An electron in a tetragonal nanocrystal with 28 facets

In nm, the crystal is cut out by x ≤ 3, 2x + z ≤ 9, x + 2z ≤ 10 and x + y + 2z ≤ 11, with their images under all sign changes and the exchange of x and y. Bound the lowest eigenvalue λ of the continuum −∇² with hard walls, and the confinement energy 38.1λ/m meV for an effective mass of m = 0.04 electron masses.

Bounds are rounded outwards (lower ones down, upper ones up). Gaps, percentages and energies in meV come from the printed bounds.

facet | copies | corners | area | distance from (0, 0, 0) | copies×area/distance
x = 3 | 4 | (3, −3, −5/2), (3, −2, −3), (3, 2, −3), (3, 3, −5/2), (3, 3, 5/2), (3, 2, 3), (3, −2, 3), (3, −3, 5/2) | 35 | 3 | 140/3
2x + z = 9 | 8 | (3, −2, 3), (3, 2, 3), (8/3, 1, 11/3), (8/3, −1, 11/3) | √5 | 9√5/5 | 40/9
x + 2z = 10 | 8 | (1, −1, 9/2), (8/3, −1, 11/3), (8/3, 1, 11/3), (1, 1, 9/2), (0, 0, 5) | 13√5/6 | 2√5 | 26/3
x + y + 2z = 11 | 8 | (1, 1, 9/2), (8/3, 1, 11/3), (3, 2, 3), (3, 3, 5/2), (2, 3, 3), (1, 8/3, 11/3) | 11√6/6 | 11√6/6 | 8

The volume is 140 + 24 + 520/9 + 484/9 = 2480/9, and a ball of that volume has a lower level (Faber–Krahn), so λ ≥ 0.6056. A trial state that is constant on scaled copies of the surface gives λ ≤ π²Σ(area/distance)/(3×volume) ≈ π²×67.7778/(3×275.556), at most 0.8093.

The section at height z or −z has the area S = 36 for 0 ≤ z ≤ 5/2, −14 + 40z − 8z² for 5/2 ≤ z ≤ 3, 73 − 10z − z² for 3 ≤ z ≤ 11/3, 238 − 88z + 8z² for 11/3 ≤ z ≤ 9/2 and 400 − 160z + 16z² for 9/2 ≤ z ≤ 5. By Faber–Krahn in the plane it costs at least V = (2.4048255…)²π/S, so the lowest level of −f″ + Vf is a lower bound. With each slab's least V, integrate −f″ + Vf = 0.623f downwards from f(5) = 0:

down to z | largest S | V ≥ | −f′/f
4.75 | 1.000 | 18.1 | 5.36
4.5 | 4.000 | 4.54 | 2.80
4.25 | 8.500 | 2.13 | 1.88
4 | 14.00 | 1.29 | 1.40
3.75 | 20.50 | 0.886 | 1.09
3.5 | 25.75 | 0.705 | 0.871
3.25 | 29.94 | 0.606 | 0.712
3 | 34.00 | 0.534 | 0.585
2.75 | 35.50 | 0.511 | 0.486
2.5 | 36.00 | 0.504 | 0.406
2.25 | 36.00 | 0.504 | 0.342
2 | 36.00 | 0.504 | 0.287
1.75 | 36.00 | 0.504 | 0.240
1.5 | 36.00 | 0.504 | 0.198
1.25 | 36.00 | 0.504 | 0.161
1 | 36.00 | 0.504 | 0.126
0.75 | 36.00 | 0.504 | 0.093
0.5 | 36.00 | 0.504 | 0.062
0.25 | 36.00 | 0.504 | 0.031
0 | 36.00 | 0.504 | 0.0016

With no node and f still growing at the middle, λ ≥ 0.623. Among states even under x → −x, y → −y and z → −z, Liu's Crouzeix–Raviart bound (11804 faces) puts the first two levels above 0.654 and 1.56. Given the second, Lehmann–Goerisch turns each Ritz upper bound into a lower one, here with polynomials on 124 tetrahedra:

degree | functions | lower | upper | gap/upper | time
2 | 158 | 0.685 | 0.696 | 1.6% | 40 ms
3 | 538 | 0.68962 | 0.69010 | 0.070% | 90 ms
4 | 1284 | 0.68979 | 0.68992 | 0.019% | 0.2 s
6 | 4370 | 0.689848 | 0.689870 | 0.0032% | 1.3 s

With 0.689848 ≤ λ ≤ 0.689870, the energy is 657.080 to 657.102 meV, of which Faber–Krahn proves 88% and the slices 90%. The lowest level that is odd under x → −x lies in [1.52953, 1.52991], by the same method, so it is 799.77 to 800.16 meV higher. The lowest level that is odd under z → −z lies in [1.10796, 1.10844], by the same method, so it is 398.23 to 398.71 meV higher.